A moment bootstrap for the ionic Hubbard model on the square lattice at n = 1/2

Spin-½ electrons move on an infinite two-dimensional lattice with sites A and B in each cell. Each cell's bonds, with the far end's cell offset in brackets, are A–B, B–A(1,0), B–A(0,1), B–A(1,1). Each site has four bonds.

  H = −Σ_bonds t T_ij + Σ_sites [U d_i + ε n_i],

with T_ij = Σ_σ (c†_iσ c_jσ + h.c.), n_i = n_i↑ + n_i↓ and d_i = n_i↑ n_i↓. Here t = 1 and U = 2; ε = 3 on A; ε = −3 on B. There are n = 1/2 electrons per site, or 1 per cell, and e is the ground-state energy per site. Which families of operators raise the lower bound on e most?

Bounds on e are rounded outwards (lower ones down, upper ones up), and a tiny safety margin can shift even round values. Gaps and percentages come from the rounded bounds.

For any operators O_a, the matrix ⟨O_a† O_b⟩ is positive semidefinite. The expectation values (moments) of a ground state averaged over the symmetries of H obey this. So the least energy of all symmetric moments that do, and that have the given density, is a lower bound, which a sum of squares certifies. Sites are named by position, so B10 is site B of cell (1,0). The equations of motion
  [c↑(A11), H] = −[c↑(B00) + c↑(B01) + c↑(B10) + c↑(B11)] + 3 c↑(A11) + 2 n↓(A11) c↑(A11),
  [c↑(B00), H] = −[c↑(A00) + c↑(A01) + c↑(A10) + c↑(A11)] − 3 c↑(B00) + 2 n↓(B00) c↑(B00)
suggest which O to try.

Positive density matrices on single bonds, kept throughout, give e ≥ −2.50001. At that optimum the amplitudes g = ⟨c†_i↑ c_j↑⟩ around site A have Σg² = 4 × 0.200² ≈ 0.160, above Pauli's limit ⟨n↑⟩(1 − ⟨n↑⟩) = 0.100 × 0.900 ≈ 0.090. Operators are taken from windows: those of radius 0 to 2, counted in bonds, around the sites A00 B00 A01 hold 3, 10 and 21 sites. Taking as O every c_i and c†_i in the largest window gives −2.05187. That optimum has Σg² = 4 × 0.118² ≈ 0.056. The site is empty, spin up, spin down or doubly occupied with probabilities 0.869, 0.0655, 0.0655 and 0, for which Cauchy–Schwarz allows 0.0655(√0.869 + √0)² ≈ 0.057. Adding b_iσ = (2n_i,−σ − 1)c_iσ gives −1.94791. With windows of radius 0, 1 and 2 this bound is −2.50001, −1.97176 and −1.94791.

Upper bounds come from trial states. Uncorrelated sites, filled at random so as to minimize just the on-site terms, have energy −1.5. A Hartree–Fock state in a doubled cell (local spins up to 0.38, hardly any net spin) gives e ≤ −1.86574. Separate strips holding 7/8 of the bonds, in matrix-product states of bond dimension 50, give e ≤ −1.82593. A gap is the distance from a lower bound to −1.86574, relative to the energy −1.5 + 1.86574 = 0.36574 gained over the uncorrelated sites.

Each round now tries every remaining family and keeps the best. One-site operators fill the window of radius 2, and the others that of radius 1, which has 12 bonds. Here a pair i, j is a bond; a triple i, j, k is any three connected sites; l is two bonds from i; ñ_i = n_i − 1; S is the spin. Adjoints and all spin components are included. The 4-site ρ is the density matrix of the sites B00 A01 B01 A11. A ground state also has ⟨[H, O]⟩ = 0, which is tried for number-conserving O of low degree whose equation needs no new moments. Trials above a size limit were skipped. Each entry is the rise of the rounded lower bound, in percent of the distance 0.08217 from −1.94791 to the upper bound, and 0 stands for anything under 0.05.
family | new moments at first | round 1 | round 2 | round 3 | round 4 | round 5 | round 6
{n_i, n_i², S_i, c†_i c_j} | 194 | 0 | 0 | 0.1 | 0.3 | 0.4 | kept
{c_i c_i, c_i c_j} | 68 | 0 | 0 | 0 | 0 | 0 | 0
ñ_i c_j | 139 | 2.1 | 1.9 | 0.5 | kept | kept | kept
S_i c_j | 172 | 6.0 | 6.8 | kept | kept | kept | kept
c†_i c_j c_j | 139 | 2.4 | 0.8 | 0.4 | 0.5 | kept | kept
S_i S_j | 37 | 0 | 0 | 0 | 0 | 0 | 0
S_i b_j | 172 | 5.1 | 2.1 | 0.5 | 0.3 | not tried | not tried
ñ_i ñ_j c_k | 1010 | 0 | not tried | not tried | not tried | not tried | not tried
c_i c_j c_k | 346 | 0 | 0 | 0 | 0 | 0 | not tried
S_i c_l | 312 | 17.4 | kept | kept | kept | kept | kept
S_i S_l | 78 | 0 | 0 | 0 | 0 | 0 | not tried
4-site ρ | 288 | 0.1 | 0.1 | 0.4 | 0.1 | 0.1 | not tried
⟨[H, O]⟩ = 0 | 0 | 0.4 | 0.2 | 0.1 | 0.1 | 0.3 | 0.2

In the ladder each row adds to those above it. The last columns are some uncertified means at one optimum. Sums and limits use their unrounded values.
added | moments | largest matrix | seconds for this solve alone | lower bound | gap | n_i on A | d_i on B | n_i on B | T_ij | S_i·S_j | Σg² | its Cauchy–Schwarz limit
bonds only | 14 | 4 | <0.1 | −2.50001 | 173% | 0.200 | 0.000 | 0.800 | 0.800 | 0.000 | 0.160 | 0.080
c_i | 32 | 21 | <0.1 | −2.05187 | 51% | 0.131 | 0.000 | 0.869 | 0.472 | −0.012 | 0.056 | 0.057
b_i | 73 | 42 | <0.1 | −1.94791 | 22% | 0.128 | 0.059 | 0.872 | 0.447 | −0.044 | 0.050 | 0.059
S_i c_l | 385 | 76 | 0.5 | −1.93361 | 19% | 0.133 | 0.066 | 0.867 | 0.450 | −0.035 | 0.051 | 0.061
S_i c_j | 701 | 100 | 2 | −1.92799 | 17% | 0.133 | 0.072 | 0.867 | 0.450 | −0.021 | 0.051 | 0.062
ñ_i c_j | 988 | 124 | 3 | −1.92756 | 17% | 0.133 | 0.072 | 0.867 | 0.450 | −0.021 | 0.051 | 0.062
c†_i c_j c_j | 1329 | 148 | 6 | −1.92716 | 17% | 0.132 | 0.072 | 0.868 | 0.450 | −0.021 | 0.051 | 0.062
{n_i, n_i², S_i, c†_i c_j} | 1477 | 148 | 6 | −1.92683 | 17% | 0.133 | 0.073 | 0.867 | 0.450 | −0.021 | 0.051 | 0.062
⟨[H, O]⟩ = 0 | 1477 | 148 | 5 | −1.92665 | 17% | 0.133 | 0.073 | 0.867 | 0.451 | −0.021 | 0.051 | 0.062

From the bound −1.92665 after round 6, leaving out c_i costs 0.04083; b_i costs 0.03597; S_i c_l costs 0.01126; S_i c_j costs 0.00368; c†_i c_j c_j costs 0.00055; ñ_i c_j costs 0.00049; {n_i, n_i², S_i, c†_i c_j} costs 0.00026; ⟨[H, O]⟩ = 0 costs 0.00018.

The gap 0.06091 of the best bound splits among the terms of H by the difference of their uncertified means:
term | coefficient per site | mean in the bound | in the best trial state | part of the gap
d_i on A | 1 | 0.0035 | 0.0029 | −0.0006
n_i on A | 1.5 | 0.1333 | 0.1081 | −0.0378
d_i on B | 1 | 0.0726 | 0.0559 | −0.0167
n_i on B | −1.5 | 0.8667 | 0.8919 | −0.0378
T_ij | −2 | 0.4513 | 0.3744 | 0.1538

Result: −1.92665 ≤ e ≤ −1.86574, a gap of 17%.